A characteristic polynomial for two electrons on a square

The bonds ⟨ij⟩ are 1–2, 1–4, 2–3, 3–4. An up and a down electron hop with amplitude −t, and have energy U on the same site and V on bonded sites. Enclose the lowest eigenvalue E₀ for
  (a) t = 1; U = 4; V = −2
  (b) t = 3; U = 4; V = −4
  (c) t = 1; U = 3; V = −4
  (d) t = 2; U = −8; V = 1

Bounds are rounded outwards (lower ones down, upper ones up). Percentages come from the rounded numbers as printed.

(a) Let ψ depend on the particles' sites, in the order named. No off-diagonal element is positive, so by Perron–Frobenius some ground state is nonnegative and has every symmetry. Up to the site permutations (1 2 3 4) and (1 3), and exchanging the electrons, the amplitudes (with their weights) are ψ₁ on [1,1] (4), ψ₂ on [1,2] (8), ψ₃ on [1,3] (4). The weight w counts the configurations that share an amplitude. H is symmetric for the squared norm Σ wψ², and ⟨H⟩ = Σ wψ(Hψ)/Σ wψ². On the amplitudes, H acts as
  (Hψ)₁ = 4ψ₁ − 4ψ₂
  (Hψ)₂ = −2ψ₁ − 2ψ₂ − 2ψ₃
  (Hψ)₃ = −4ψ₂
The sums of the principal minors, size by size, are 4 − 2 = 2; −16 − 8 = −24; −32. So q(x) = det(x − H) = x³ − 2x² − 24x + 32.

Expand about a whole number just below the spectrum: q(−5 + u) = u³ − 17u² + 71u − 23. The roots u are real because H is Hermitian, and positive because the signs alternate. With cₖ the coefficient of uᵏ, Σ 1/u = −c₁/c₀ and Σ 1/u² = (c₁² − 2c₀c₂)/c₀², and each sum exceeds the term of the lowest root. Σ 1/u = 71/23 gives E₀ ≥ −4.6761 (Newton's step), and Σ 1/u² = (71² − 2·23·17)/23² gives E₀ ≥ −5 + 23/√4259 ≥ −4.6476. The quotient of the sums is a weighted mean of the roots, so E₀ ≤ −5 + 71·23/4259 ≤ −4.6165. The trial state ψ = (3, 7, 6) has Hψ = (−16, −32, −28) and ⟨H⟩ = (−192 − 1792 − 672)/(36 + 392 + 144) = −664/143 ≤ −4.6433.

Hence −4.6476 ≤ E₀ ≤ −4.6433, a gap of 0.16% of the trial energy's depth below the best unsymmetrized configuration (at −2). Numerically (uncertified) E₀ ≈ −4.64681, so the upper bound has 82% of the slack.

(b) Now
  (Hψ)₁ = 4ψ₁ − 12ψ₂
  (Hψ)₂ = −6ψ₁ − 4ψ₂ − 6ψ₃
  (Hψ)₃ = −12ψ₂
The minors add to 4 − 4 = 0; −88 − 72 = −160; −288. So q(x) = x³ − 160x + 288.

Now q(−14 + u) = u³ − 42u² + 428u − 216. Σ 1/u = 107/54 gives E₀ ≥ −13.4954, and Σ 1/u² = (428² − 2·216·42)/216² gives E₀ ≥ −14 + 216/√165040 ≥ −13.4684. Their quotient gives E₀ ≤ −14 + 428·216/165040 ≤ −13.4398. The trial state ψ = (5, 7, 6) has Hψ = (−64, −94, −84) and ⟨H⟩ = (−1280 − 5264 − 2016)/(100 + 392 + 144) = −2140/159 ≤ −13.4591.

Hence −13.4684 ≤ E₀ ≤ −13.4591, a gap of 0.098% of the trial energy's depth below the best unsymmetrized configuration (at −4). Numerically E₀ ≈ −13.46789, so the upper bound has 95% of the slack.

(c) Now
  (Hψ)₁ = 3ψ₁ − 4ψ₂
  (Hψ)₂ = −2ψ₁ − 4ψ₂ − 2ψ₃
  (Hψ)₃ = −4ψ₂
The minors add to 3 − 4 = −1; −20 − 8 = −28; −24. So q(x) = x³ + x² − 28x + 24.

Now q(−7 + u) = u³ − 20u² + 105u − 74. Σ 1/u = 105/74 gives E₀ ≥ −6.2953, and Σ 1/u² = (105² − 2·74·20)/74² gives E₀ ≥ −7 + 74/√8065 ≥ −6.1760. Their quotient gives E₀ ≤ −7 + 105·74/8065 ≤ −6.0365. The trial state ψ = (4, 9, 6) has Hψ = (−24, −56, −36) and ⟨H⟩ = (−384 − 4032 − 864)/(64 + 648 + 144) = −660/107 ≤ −6.1682.

Hence −6.1760 ≤ E₀ ≤ −6.1682, a gap of 0.36% of the trial energy's depth below the best unsymmetrized configuration (at −4). Numerically E₀ ≈ −6.16924, so the lower bound has 87% of the slack.

(d) Now
  (Hψ)₁ = −8ψ₁ − 8ψ₂
  (Hψ)₂ = −4ψ₁ + ψ₂ − 4ψ₃
  (Hψ)₃ = −8ψ₂
The minors add to −8 + 1 = −7; −40 − 32 = −72; 256. So q(x) = x³ + 7x² − 72x − 256.

Now q(−12 + u) = u³ − 29u² + 192u − 112. Σ 1/u = 12/7 gives E₀ ≥ −11.4167, and Σ 1/u² = (192² − 2·112·29)/112² gives E₀ ≥ −12 + 112/√30368 ≥ −11.3573. Their quotient gives E₀ ≤ −12 + 192·112/30368 ≤ −11.2918. The trial state ψ = (7, 3, 2) has Hψ = (−80, −33, −24) and ⟨H⟩ = (−2240 − 792 − 192)/(196 + 72 + 16) = −806/71 ≤ −11.3521.

Hence −11.3573 ≤ E₀ ≤ −11.3521, a gap of 0.16% of the trial energy's depth below the best unsymmetrized configuration (at −8). Numerically E₀ ≈ −11.35528, so the upper bound has 61% of the slack.